Fermions at fillings 3/8, 4/9 and 3/4 of the lowest Landau level, with V₁ = 1 and V₃ = 1

Spin-polarized fermions on the infinite plane are confined to the lowest Landau level, with ν particles per flux quantum. A pair with relative angular momentum m costs Vₘ, with V₁ = 1 and V₃ = 1, and all others zero. We bound e, the least energy per particle, in this projected model.

Bounds are rounded outwards: lower ones down, and upper ones (the trial states' energies) up. Gaps and percentages come from the printed numbers.

The guiding centres Rⱼ have a structure factor s = ⟨|Σⱼ exp(ik·Rⱼ)|²⟩/N ≥ 0, averaged over angles and without the mean density's peak. Write x = k² and [f] = ∫s f exp(−x/2) dx. A particle has on average aₘ = 2ν − 2(−1)ᵐ + [Lₘ] ≥ 0 partners of relative angular momentum m, with Laguerre's Lₘ(x). The statistics make aₘ = 0 for even m. Pairs of holes can't be negative in number either, so aₘ ≥ 8 − 4/ν for odd m. With U = L₁ + L₃ = 2 − 4x + (3/2)x² − (1/6)x³, e = ½ΣVₘaₘ = 2ν + 2 + [U]/2. Since s ≥ 0, any W ≤ U has [W] ≤ [U]. A certificate is a W whose moment the constraints bound from below. Interval arithmetic proves each inequality for all x > 0.

Those are the pair constraints. For three-fermion operators O, ⟨O†O + OO†⟩ ≥ 0 gives matrix conditions on the same unknowns. T2 is for a pair with odd m and a hole with angular momentum j about it, up to some m + j. Its diagonal is aₘ/4 + [ψ] ≥ 1, where ψ = 2(i!/(i + l)!) xˡ Lᵢ⁽ˡ⁾(x)² exp(−x/2), i = min(m, j) and l = |m − j|. T1 is for three particles, up to some total angular momentum, and starts with 3a₁ + a₃ ≥ 16 − 16/(3ν).

ν = 3/8. Use T2 for m = 1 and j = 2, with ψ = x(2 − x)² exp(−x/2). The optimum with pair constraints alone violates it, with a₁/4 + [ψ] = 0.727.
W = −1.91L₀ + 0.2425L₁ − 1.03L₂ + 0.46L₃ − 0.19L₄ + 0.97ψ = −2.4275 + 1.1975x − 0.79x²/2 + 0.3x³/6 − 0.19x⁴/24 + 0.97ψ ≤ U

x | 0.5 | 1 | 1.8 | 4 | 7 | 10.2 | 15
U | 0.354 | −0.667 | −1.312 | −0.667 | −9.667 | −59.61 | −283
W | −1.072 | −0.995 | −1.315 | −0.684 | −10.13 | −59.88 | −304

So [W] = −6.695 + 4.855ν + 0.46a₃ + 0.97(a₁/4 + [ψ] − 1), and e ≥ 2.75 − 2.4371875 = 0.3128125.

ν = 4/9. Use T2 for m = 1 and j = 2, with ψ = x(2 − x)² exp(−x/2). The optimum with pair constraints alone violates it, with a₁/4 + [ψ] = 0.690.
W = −0.05L₀ + 0.995L₁ − 0.03L₂ + 0.99L₃ − 0.01L₄ + 0.02ψ = 1.895 − 3.865x + 2.88x²/2 − 0.95x³/6 − 0.01x⁴/24 + 0.02ψ ≤ U

x | 0.5 | 1 | 1.7 | 4.1 | 6.9 | 10 | 15
U | 0.354 | −0.667 | −1.284 | −0.672 | −8.937 | −54.67 | −283
W | 0.320 | −0.677 | −1.294 | −0.729 | −9.068 | −55.17 | −288

So [W] = −809/180 + 0.66a₃ + 0.02(a₁/4 + [ψ] − 1) + 0.33(3a₁ + a₃ − 4), and e ≥ 26/9 − 809/360 = 77/120.

ν = 3/4. Take W = U.

So [W] = −5/3 + (a₁ − 8/3) + (a₃ − 8/3), and e ≥ 3.5 − 5/6 = 8/3.

Upper bounds come from Hartree–Fock states. Uniform occupation gives 2νΣVₘ, and each density wave adds its direct energy less its exchange. Laughlin's 1/p state has aₘ = 0 for m < p, so its energy is at most the largest that the constraints then allow. One crystal with nearly the same aₘ as another is left out.

State | ν = 3/8 | ν = 4/9 | ν = 3/4
uniform occupation | 1.500 | 1.778 | 3.000
stripes | 0.950 (period 5) | 1.260 (period 5.2) | 2.811 (period 4.8)
triangular Wigner crystal | 1.129 | 1.558 | 2.766 (of holes)
triangular crystal of 2-particle bubbles | 0.877 | 1.238 | 2.842 (of holes)
triangular crystal of 3-particle bubbles | 1.136 | 1.368 | –
domains of Laughlin's 1/3 and 2/3 | 1.922 | 2.246 | –

Optimized lower bounds follow, first from the pair constraints up to a given m, and last with one group of them left out.

Constraints | ν = 3/8 | ν = 4/9 | ν = 3/4 | Time
m ≤ 3 | 0 | 0 | 2.666 | <0.01 s
m ≤ 5 | 0.167 | 0.456 | 2.666 | 0.03 s
m ≤ 7 | 0.167 | 0.456 | 2.666 | 0.04 s
m ≤ 11 | 0.209 | 0.491 | 2.666 | 0.04 s
m ≤ 15 | 0.220 | 0.502 | 2.666 | 0.07 s
m ≤ 19 | 0.223 | 0.503 | 2.666 | 0.07 s
pairs and T1 to 15 | 0.296 | 0.675 | 2.666 | 0.1 s
pairs and T2 to 4 | 0.343 | 0.649 | 2.666 | 0.09 s
pairs and T2 to 10 | 0.414 | 0.778 | 2.666 | 0.2 s
pairs and T1 to 15 and T2 to 16 | 0.474 | 0.864 | 2.666 | 1 s
m ≤ 19 without aₘ ≥ 0 | −0.180 | 0.284 | 2.666 | –
m ≤ 19 without hole pairs | – | – | 2.328 | –

With gaps relative to the best trial energy:
At ν = 3/8, 0.474 ≤ e ≤ 0.877 (46%); T1 and T2 close 38% of the gap that pairs leave.
At ν = 4/9, 0.864 ≤ e ≤ 1.238 (30%); T1 and T2 close 49% of the gap that pairs leave.
At ν = 3/4, 8/3 ≤ e ≤ 2.766 (3.6%); T1 and T2 add nothing visible to the pair constraints.

The first amplitudes at the relaxations' optima are uncertified, and 0 means under 0.0005.

m | 1 | 3 | 5 | 7
ν = 3/8: aₘ with pair constraints | 0.45 | 0 | 5.16 | 1.46
with T1 and T2 | 0.95 | 0 | 3.13 | 1.20
in the best trial state | 1.10 | 0.66 | 1.49 | 1.91
ν = 4/9: aₘ with pair constraints | 1.01 | 0 | 5.18 | 1.70
with T1 and T2 | 1.32 | 0.41 | 3.21 | 1.43
in the best trial state | 1.26 | 1.22 | 1.98 | 2.28
ν = 3/4: aₘ with pair constraints | 2.67 | 2.67 | 3.74 | 3.10
in the best trial state | 2.69 | 2.84 | 3.14 | 3.26